Concavity between exact solutions for a cosine potential between two walls

(a) A particle on 0 < θ < π, with ψ = 0 at both ends, has H = −d²/dθ² + V with V = −1/2 − (11/2) cos θ − (1/2) cos 2θ (ħ²/2m = 1). E₀ is its lowest energy. Enclose E₀ using nearby potentials whose lowest states are known in closed form.
(b) As in (a), with V = −9/8 − (33/4) cos θ − (9/8) cos 2θ.

Bounds, including those on roots, are rounded outwards (lower ones down, upper ones up). Gaps and percentages come from the rounded numbers as printed.

(a) Writing ψ = f(θ) sin θ turns H into −∇² + V on f, where ∇²f = f″ + 2f′ cot θ, with weight sin²θ, and V gains the constant 1. With c = cos θ ∈ [−1, 1] and the constant 1 included, V = −c² − 11c/2 + 1.

Let λ be the coefficient of c in V, here −11/2. The lowest level E(λ) is a minimum of linear functions, so it is concave. With φ = e^c,
  Hφ = [(λ + 3)c]φ
  H(cφ) = [(λ + 5)c² + 3c − 2]φ
  H(c²φ) = [(λ + 7)c³ + 8c² − 4c − 2]φ
  H(c³φ) = [(λ + 9)c⁴ + 15c³ − 6c² − 6c]φ
At λ = −2N − 3, H keeps polynomials of degree N in c, times φ. The N + 1 eigenfunctions so found have at most N nodes in 0 < θ < π, so they are the lowest.

N = 0, λ = −3: E = 0.

N = 1, λ = −5: the matrix [[0, −2], [−2, 3]] has the characteristic polynomial (E + 1)(E − 4), with lowest root −1.

N = 2, λ = −7: the matrix [[0, −2, −2], [−4, 3, −4], [0, −2, 8]] has the characteristic polynomial (E − 4)(E² − 7E − 20), with lowest root 7/2 − √129/2, between −2.179 and −2.1789.

N = 3, λ = −9: the matrix [[0, −2, −2, 0], [−6, 3, −4, −6], [0, −4, 8, −6], [0, 0, −2, 15]] has the characteristic polynomial E⁴ − 26E³ + 149E² + 288E − 2016, with lowest root between −3.4646 and −3.4645.

The chord from N = 1 to 2 lies under the curve, so E₀ ≥ (3/4)(−1) + (1/4)(−2.179) ≥ −1.2948. The chord from N = 3 to 2, continued, lies over it: E₀ ≤ (7/4)(−2.1789) − (3/4)(−3.4646) ≤ −1.2146. The chord from N = 0 to 1, continued, lies over it: E₀ ≤ (5/4)(−1) ≤ −1.25.

A rough trial state does no better. Take f = 1 + 2c + 3c²/2, so that f′ = (−3c − 2) sin θ. Averaging over the normalized measure, ⟨cⁿ⁺²⟩/⟨cⁿ⟩ = (n + 1)/(n + 4) and odd moments vanish, so ⟨c²⟩ = 1/4, ⟨c⁴⟩ = 1/8 and ⟨c⁶⟩ = 5/64. Then
  norm = ⟨9c⁴/4 + 6c³ + 7c² + 4c + 1⟩ = 9/32 + 7/4 + 1 = 97/32
  kinetic = ⟨−9c⁴ − 12c³ + 5c² + 12c + 4⟩ = −9/8 + 5/4 + 4 = 33/8
  potential = ⟨−9c⁶/4 − 147c⁵/8 − 151c⁴/4 − 73c³/2 − 16c² − 3c/2 + 1⟩ = −45/256 − 151/32 − 4 + 1 = −2021/256
and E₀ ≤ (33/8 − 2021/256)/(97/32) = −965/776 < −1.2435.

So −1.2948 ≤ E₀ ≤ −1.2500, a gap of 0.86% of the zero-point energy (5.22). Numerically (uncertified) E₀ ≈ −1.28181. On the same scale the lower bound misses it by 0.25%, and the upper bounds −1.2146, −1.2500 and −1.2435 by 1.3%, 0.61% and 0.73%.

(b) With c = cos θ ∈ [−1, 1] and the constant 1 included, V = −9c²/4 − 33c/4 + 1.

Let λ be the coefficient of c in V, here −33/4. With φ = e^(3c/2),
  Hφ = [(λ + 9/2)c − 5/4]φ
  H(cφ) = [(λ + 15/2)c² + 7c/4 − 3]φ
  H(c²φ) = [(λ + 21/2)c³ + 27c²/4 − 6c − 2]φ
  H(c³φ) = [(λ + 27/2)c⁴ + 55c³/4 − 9c² − 6c]φ
At λ = −3N − 9/2, H keeps polynomials of degree N in c, times φ.

N = 0, λ = −9/2: E = −5/4.

N = 1, λ = −15/2: the matrix [[−5/4, −3], [−3, 7/4]] has the characteristic polynomial E² − E/2 − 179/16, with lowest root 1/4 − 3√5/2, between −3.1042 and −3.1041.

N = 2, λ = −21/2: the matrix [[−5/4, −3, −2], [−6, 7/4, −6], [0, −3, 27/4]] has the characteristic polynomial E³ − 29E²/4 − 557E/16 + 9585/64, with lowest root between −5.1515 and −5.1514.

N = 3, λ = −27/2: the matrix [[−5/4, −3, −2, 0], [−9, 7/4, −6, −6], [0, −6, 27/4, −9], [0, 0, −3, 55/4]] has the characteristic polynomial E⁴ − 21E³ + 87E²/8 + 19703E/16 − 678951/256, with lowest root between −7.3138 and −7.3137.

The chord from N = 1 to 2 lies under the curve, so E₀ ≥ (3/4)(−3.1042) + (1/4)(−5.1515) ≥ −3.6161. The chord from N = 3 to 2, continued, lies over it: E₀ ≤ (7/4)(−5.1514) − (3/4)(−7.3138) ≤ −3.5296. The chord from N = 0 to 1, continued, lies over it: E₀ ≤ (5/4)(−3.1041) − (1/4)(−1.25) ≤ −3.5676.

A rough trial state does no better. Take f = 1 + 3c + 3c², so that f′ = (−6c − 3) sin θ. Averaging over the normalized measure, ⟨cⁿ⁺²⟩/⟨cⁿ⟩ = (n + 1)/(n + 4) and odd moments vanish, so ⟨c²⟩ = 1/4, ⟨c⁴⟩ = 1/8 and ⟨c⁶⟩ = 5/64. Then
  norm = ⟨9c⁴ + 18c³ + 15c² + 6c + 1⟩ = 9/8 + 15/4 + 1 = 47/8
  kinetic = ⟨−36c⁴ − 36c³ + 27c² + 36c + 9⟩ = −9/2 + 27/4 + 9 = 45/4
  potential = ⟨−81c⁶/4 − 459c⁵/4 − 693c⁴/4 − 477c³/4 − 147c²/4 − 9c/4 + 1⟩ = −405/256 − 693/32 − 147/16 + 1 = −8045/256
and E₀ ≤ (45/4 − 8045/256)/(47/8) = −5165/1504 < −3.4341.

So −3.6161 ≤ E₀ ≤ −3.5676, a gap of 0.70% of the zero-point energy (6.90). Numerically (uncertified) E₀ ≈ −3.60213. On the same scale the lower bound misses it by 0.20%, and the upper bounds −3.5296, −3.5676 and −3.4341 by 1.1%, 0.50% and 2.4%.